Pairing of 11 active neutrons in the orbits above ²⁰⁸Pb: quasi-spin bounds

Above a frozen core, the model keeps four levels (g9/2, i11/2, j15/2, d5/2) at ε = 0, 0.8, 1.4, 1.6 MeV, with room for 5, 6, 8, 3 time-reversed pairs. Of the 11 neutrons, one in d5/2 stays unpaired (seniority 1), and its fixed energy 1.6 is left out. With p_j pairs in level j, and S₊ = Σ S_j₊ creating a pair in any state,
H = 1.6 p₂ + 2.8 p₃ + 3.2 p₄ − G S₊S₋, G = 0.08 MeV.
Bound the lowest energy E in this sector.

Bounds are rounded outwards (lower ones down, upper ones up), and the terms that go into them to the safe side. Gaps come from the printed numbers, unless stated otherwise.

Blocking leaves Ω = 5, 6, 8, 2 places for 5 pairs. The levels are quasi-spins 5/2, 3, 4, 1, with S_j₊S_j₋ = p_j(Ω_j − p_j + 1). The Fermi sea p = (5, 0, 0, 0) gives E ≤ 0 − 0.08·(5·1) = −0.4. The total quasi-spin is ≤ 21/2, so its Casimir gives S₊S₋ ≤ 5·17 = 85 and E ≥ 0 − 0.08·85 = −6.8. The state φ that attains 85 fills each level to 5/21, and has energy (5/21)·38.4 − 6.8 ≤ 2.343.

Pair vibrations (RPA). Close the lowest level, with five pairs and energy 0. Let b = S_j₋/√Ω_j above and S_j₊/√Ω_j below. Then b†b is at most the number of excitations and [b, b†] ≤ 1, so Bogoliubov's sum of squares for true bosons, if stable, still bounds H from below. Give the bosons the coupling 0.054, and bound the other 0.026 of G by the Casimir. The modes solve
5/z + 6/(1.6 − z) + 8/(2.8 − z) + 2/(3.2 − z) = 1/0.054.
At z = 0.6484 the left side is at most 7.71129 + 6.30518 + 3.71817 + 0.78383 < 1/0.054, so this chemical potential is stable, and the root below that is ≤ 0.6484. Its shift from the closed level gives the zero-point energy, so E ≥ 0 − (0.6484 − 0) − 0.026·85 ≥ −2.859.

Barta. No off-diagonal element of H is positive, so E is at least the least local energy Hψ/ψ of any ψ > 0. With the amplitude Π x_j^p_j on each placement of the 5 pairs, Hψ/ψ = Σ 2ε_j p_j − G[5 + (Σ p_j/x_j)(Σ (Ω_j − p_j) x_j)]. For x = 1, 0.306, 0.201, 0.18, the five lowest of the 46 fillings p and the highest are
(0, 0, 3, 2): 14.8 − 0.08·(5 + 26.0365·7.841) ≥ −1.933
(0, 0, 4, 1): 14.4 − 0.08·(5 + 25.4561·7.82) ≥ −1.926
(5, 0, 0, 0): 0 − 0.08·(5 + 5·3.804) ≥ −1.922
(0, 0, 5, 0): 14 − 0.08·(5 + 24.8757·7.799) ≥ −1.921
(0, 5, 0, 0): 8 − 0.08·(5 + 16.3399·7.274) ≥ −1.909
(3, 0, 0, 2): 6.4 − 0.08·(5 + 14.1112·5.444) ≥ −0.146
So E ≥ −1.933.

Two-level pieces. Write H as a sum of three pieces, each with one step of the spectrum and a share of G, so that E is at least the sum of their minima. With q pairs above level k, a piece is tridiagonal in q, for two quasi-spins that Perron–Frobenius makes maximal.
k | piece | quasi-spins | q | lowest ≥
1 | 1.6 q − 0.0608 S₊S₋ | 5/2, 8 | 0 to 5 | −1.0015
2 | 1.2 q − 0.0184 S₊S₋ | 11/2, 5 | 0 to 5 | −0.7524
3 | 0.4 q − 0.0008 S₊S₋ | 19/2, 1 | 0 to 2 | −0.0603
Piece 1 has diagonal (−0.304, 0.1408, 0.8288, 1.76, 2.9344, 4.352) and off-diagonal −0.0608·(√80, √240, √378, √416, √300). Shifted by 1.0015, its pivots are 0.698, 0.718, 0.595, 0.414, 0.220, 0.30 > 0.
Piece 2 has diagonal (−0.644, 0.4272, 1.572, 2.7904, 4.0824, 5.448) and off-diagonal −0.0184·(√350, 24, √648, √560, √330). Shifted by 0.7524, its pivots are 0.108, 0.0865, 0.0690, 0.363, 4.31, 6.2 > 0.
Piece 3 has diagonal (−0.06, 0.3472, 0.7576) and off-diagonal −0.0008·(√150, √128). Shifted by 0.0603, its pivots are 0.000300, 0.0875, 0.82 > 0.
Summing all three, E ≥ −1.815.

Cauchy–Schwarz. With weights w = 0.38, 0.319, 0.247, 0.054 of sum 1, S₊S₋ ≤ Σ S_j₊S_j₋/w_j, so H ≥ Σ f_j(p_j) with convex f_j:
f₁ = −(0.08/0.38) p(6 − p), increments −1.053, −0.632, −0.211, 0.211, 0.632
f₂ = 1.6 p − (0.08/0.319) p(7 − p), increments 0.095, 0.597, 1.098, 1.600, 2.102, 2.603
f₃ = 2.8 p − (0.08/0.247) p(9 − p), increments 0.209, 0.857, 1.504, 2.152, 2.800, 3.448, 4.096, 4.743
f₄ = 3.2 p − (0.08/0.054) p(3 − p), increments 0.237, 3.200
The 5 smallest increments end at 0.209 (next: 0.211) and give p = (3, 1, 1, 0), so E ≥ −1.8948 + 0.0952 + 0.2089 + 0 ≥ −1.591.

The projected BCS state (S₁₊ + 0.22 S₂₊ + 0.13 S₃₊ + 0.11 S₄₊)⁵|blocked⟩/5! has a squared norm of about 4.30, the t⁵ coefficient of (1 + t)⁵ (1 + 0.0484 t)⁶ (1 + 0.0169 t)⁸ (1 + 0.0121 t)². It has ⟨p⟩ ≈ 3.96, 0.661, 0.322, 0.0580 and, from unrounded values, Σ 2ε_j⟨p_j⟩ ≤ 2.14499 and ⟨S₊S₋⟩ ≥ 41.46392, so E ≤ 2.14499 − 0.08·41.46392 ≤ −1.1721. Barta's least and greatest local energies Hψ/ψ for a converged ψ > 0 (46 components, 10 ms) give −1.2013 ≤ E ≤ −1.2012, with ⟨p⟩ ≈ 4.00, 0.652, 0.292, 0.0557. That upper bound is a gain of 0.8012 MeV on the sea, of which this projected state misses 3.6%.

The column G = 0.08 gives the gap from each lower bound above to −1.2012, as a share of that gain. The other two use their own gains, and retuned, unrounded bounds.
method | G = 0.02 | G = 0.08 | G = 0.32 | time
Casimir | 8992% | 699% | 48% | <1 ms
bosons | 3.1% | 207% | 25% | 50 ms
Barta | 351% | 91% | 1.4% | 20 ms
two-level pieces | 52% | 77% | 2.0% | 20 ms
Cauchy–Schwarz | 0.17% | 49% | 19% | 30 ms